40 bosons on Haldane's sphere at 2l = 6 with V₀ repulsion

N = 40 bosons share the 7 orbitals of one Landau level on a sphere, a finite shell with l = 3. That is the value 2l = (1/5) N − 2 of the Read–Rezayi ν = 5 state. With n_m the number of pairs of angular momentum 2l − m (m even), and Haldane's pseudopotentials V_m as coefficients,
H = n₀.
Bound the ground-state energy E.

Bounds are rounded outwards (lower ones down, upper ones up), and the certificate's constant down. Gaps come from the printed numbers, and the shares of the excess are rounded to sum to 100%.

The 4 numbers n_m ≥ 0 sum to 780. Spread evenly over the pair states they give 362.14, the mean energy of all 9,366,819 states. The occupations 0 20 0 0 0 20 0 of the L_z orbitals give E ≤ 238.45. An unrestricted condensate (30 ms) gives E ≤ 243.12. The best vector in 118,765 occupation states (9.7 s) gives E ≤ 225.57. Gaps to the best upper bound are given as shares of the 136.57 gained below that mean.

Minimizing ⟨H⟩ over mean n_m, under conditions that every state obeys, bounds E from below. The rank-k density multipole has the square G_k = 40 + 2 Σ R_k(m) n_m ≥ 0, where the 6j symbol in R_k(m) = 7(−1)^m{3 3 6−m; 3 3 k} makes it a polynomial in x = (6 − m)(7 − m)/24 − 1: R₁ = x, R₂ = (24 x² + x − 8)/15.
With G₁ alone, the minimum 120.00 has n₀ = 120 and n₂ = 660, where R₁ ≈ 0.750, −0.167 and G₁ = 0. Dually, with rounded multipliers, every V_m ≥ 0.1818 + 1.0909 R₁, and Σ R_k n_m ≥ −20, so E ≥ 780·0.1818 − 20·1.0909 ≥ 119.98.
With G₁ and G₂ alone, the minimum 221.29 has n₀ ≈ 221.299, n₂ ≈ 447.27 and n₆ = 780/7, where R₂ ≈ 0.417, −0.500, 1.000 and G₁ = G₂ = 0. Dually, again with rounded multipliers, every V_m ≥ 0.3116 + 0.7013 R₁ + 0.3896 R₂, so E ≥ 780·0.3116 − 20·1.0909 ≥ 221.23.
Each row gives the bound, and the multipole that its minimum violates most, both from unrounded n_m.
conditions | E ≥ | gap | worst multipole | time
G_k, k ≤ 1 | 120.00 | 77% | G₂ = −520 | <1 ms
G_k, k ≤ 2 | 221.29 | 3.1% | all ≥ 0 | <1 ms

A rounded certificate for the full linear program subtracts
0.3506 G₁ + 0.1948 G₂
from H, leaving the constant −21.81600 and pair energies ≥ 0.31160. So E ≥ 780·0.31160 − 21.81600 ≥ 221.23. The best trial state's excess of 4.34 over that sits, by unrounded values, in G₂ (68%) and n₄ (31%), with the other 1% in smaller terms. The unrounded certificate, which isn't printed, proves the stronger 221.29.

In all, 221.29 ≤ E ≤ 225.57, with the lower bound from the unrounded certificate.

The mean n_m at each optimum, and the structure factor from all the unrounded n_m (uncertified):
m | x | spread evenly | linear program | best trial
0 | 0.75 | 362.14 | 221.30 | 225.56
2 | −0.17 | 250.71 | 447.27 | 433.94
4 | −0.75 | 139.29 | 0 | 14.60
6 | −1.00 | 27.86 | 111.43 | 105.90
G_k/40 for k = 1, …, 6, linear program: 0, 0, 1.00, 18.03, 1.27, 7.59.
Best trial: 0.00, 0.38, 1.32, 17.07, 1.68, 7.59.

With the same H and other fluxes:
2l | E ≥ | E ≤
4 | 317.14 | 317.58
5 | 268.62 | 277.01
6 | 221.29 | 225.57
7 | 192.83 | 203.26
The cusp E(5) + E(7) − 2E(6) lies between 10.31 and 37.69, so it is positive.